The best order of 6 unequal ions in a linear harmonic trap

6 classical particles move on the x axis: 1 of kind A (charge q = 2, trap energy x²), 1 of kind B (charge q = 4, trap energy 2x²), 3 of kind C (charge q = 6, trap energy 3x²) and 1 of kind D (charge q = 9, trap energy 4.5x²). A pair at distance r adds qq′/r. Find the order in the ground state, and enclose its energy E₀.

Bounds, including the cost of other orders, are rounded outwards (lower ones down, upper ones up), and the closest rival's energy down and its slack up. Percentages come from the printed bounds.

Clusters first. Write each trap energy as kx²/2. The k total 33, so Lagrange's identity bounds the trap energy below by Σ_pairs kk′r²/66, and each pair can be minimized alone.
pair | number | energy | best r | minimum
AB | 1 | (4/33)r² + 8/r | 3.208 | 3.7412
AC | 3 | (2/11)r² + 12/r | 3.208 | 5.6118
AD | 1 | (3/11)r² + 18/r | 3.208 | 8.4177
BC | 3 | (4/11)r² + 24/r | 3.208 | 11.2236
BD | 1 | (6/11)r² + 36/r | 3.208 | 16.8354
CC | 3 | (6/11)r² + 36/r | 3.208 | 16.8354
CD | 3 | (9/11)r² + 54/r | 3.208 | 25.2530
So E₀ ≥ 205.76. The sum of a triple's three such pair energies has the minimum (certified as below) ACB 22.273 (×3), ADB 30.884 (×1), ACC 30.393 (×3), ADC 41.929 (×3), BCC 43.511 (×3), BDC 58.220 (×3), CCC 56.351 (×1), CDC 74.239 (×3). Each pair lies in 4 triples, and dividing the total by 4 gives E₀ ≥ 224.73. The 15 clusters of 4, divided by 6, give 240.38. The 6 clusters of 5, divided by 4, give 252.96.

In a fixed order each pair energy is convex in x′ − x, so it lies above its tangent at trial positions, a constant force qq′/r². The particles then decouple. With G the net force on one from the others, minimizing kx²/2 − Gx gives E ≥ E_trial − Σ (kx − G)²/(2k) for that whole order. Take ACCDCB at −4.19, −2.75, −1.21, 0.46, 2.18, 3.74. For each later particle, a row gives the distance, the pair energy and the force on that particle.
A₁ | 1.44, 8.3333, 5.787 | 2.98, 4.0268, 1.351 | 4.65, 3.871, 0.832 | 6.37, 1.8838, 0.296 | 7.93, 1.0088, 0.127
C₂ | 1.54, 23.3766, 15.18 | 3.21, 16.8224, 5.241 | 4.93, 7.3022, 1.481 | 6.49, 3.698, 0.57
C₃ | 1.67, 32.3353, 19.362 | 3.39, 10.6195, 3.133 | 4.95, 4.8485, 0.979
D₄ | 1.72, 31.3953, 18.253 | 3.28, 10.9756, 3.346
C₅ | 1.56, 15.3846, 9.862
particle | G | kx | slack
A₁ | −8.393 | −8.38 | 4.23×10⁻⁵
C₂ | −16.685 | −16.5 | 0.00285
C₃ | −6.943 | −7.26 | 0.00837
D₄ | 3.836 | 4.14 | 0.00513
C₅ | 13.301 | 13.08 | 0.00407
B₆ | 14.884 | 14.96 | 0.000722
The rows' pair energies sum to 19.1237 + 51.1992 + 47.8033 + 42.3709 + 15.3846, and the trap adds 87.8205. The minimum for ACCDCB is therefore in [263.681, 263.703].

trial for ACCDCB | lower | upper | gap/E₀
equal spacing 1.6 from −4.3, matched to the equilibrium | 260.4 | 264.3 | 1.5%
equilibrium rounded to 0.1 | 263.05 | 263.82 | 0.29%
equilibrium rounded to 0.01 | 263.681 | 263.703 | 0.0083%
equilibrium rounded to 0.001 | 263.700560 | 263.700635 | 2.8×10⁻⁵%
Measured from the final upper bound, the cluster bounds leave 22%, 15%, 8.8% and 4.1%.

The closest rival, ACDCCB, taken at −4.16, −2.71, −0.92, 0.74, 2.23, 3.77, has the unbalanced forces −0.023, 0.043, 0.173, −0.149, −0.073, −0.011, so it can't go below its energy less its slack, 263.909 − 0.005 = 263.904. Certifying all 60 orders (up to reflection) at their equilibria, in interval arithmetic, took 0.1 s. The table has the lowest 14 and the highest two.
rank | order | spacings | E, at least
1 | ACCDCB | 1.44, 1.55, 1.66, 1.73, 1.55 | 263.700625
2 | ACDCCB | 1.45, 1.79, 1.65, 1.49, 1.54 | 263.909
3 | ABCDCC | 1.23, 1.41, 1.68, 1.69, 1.65 | 264.387
4 | ACCCDB | 1.43, 1.53, 1.43, 1.68, 1.81 | 264.73
5 | ABDCCC | 1.24, 1.64, 1.65, 1.46, 1.64 | 264.87
6 | ACCDBC | 1.44, 1.55, 1.66, 1.52, 1.45 | 264.95
7 | ABCCDC | 1.22, 1.39, 1.44, 1.66, 1.91 | 265.08
8 | ACBDCC | 1.43, 1.35, 1.48, 1.68, 1.65 | 265.12
9 | ACDCBC | 1.45, 1.79, 1.64, 1.29, 1.43 | 265.27
10 | BACDCC | 1.08, 1.14, 1.67, 1.69, 1.65 | 265.36
11 | ADCCCB | 1.71, 1.71, 1.42, 1.48, 1.54 | 265.44
12 | ACDBCC | 1.45, 1.78, 1.45, 1.27, 1.63 | 265.62
13 | BCDCAC | 1.55, 1.72, 1.65, 1.10, 1.18 | 265.69
14 | BCCDAC | 1.54, 1.49, 1.65, 1.31, 1.20 | 265.71
59 | CCABCD | 1.60, 1.00, 0.84, 1.21, 1.75 | 271.51
60 | CCBACD | 1.61, 1.23, 0.84, 0.99, 1.75 | 271.55
The first equilibrium's energy is at most 263.700626. So 263.700625 ≤ E₀ ≤ 263.700626, and the ground state is ACCDCB. Any inequivalent order costs at least 0.20 more, about 0.076% of E₀.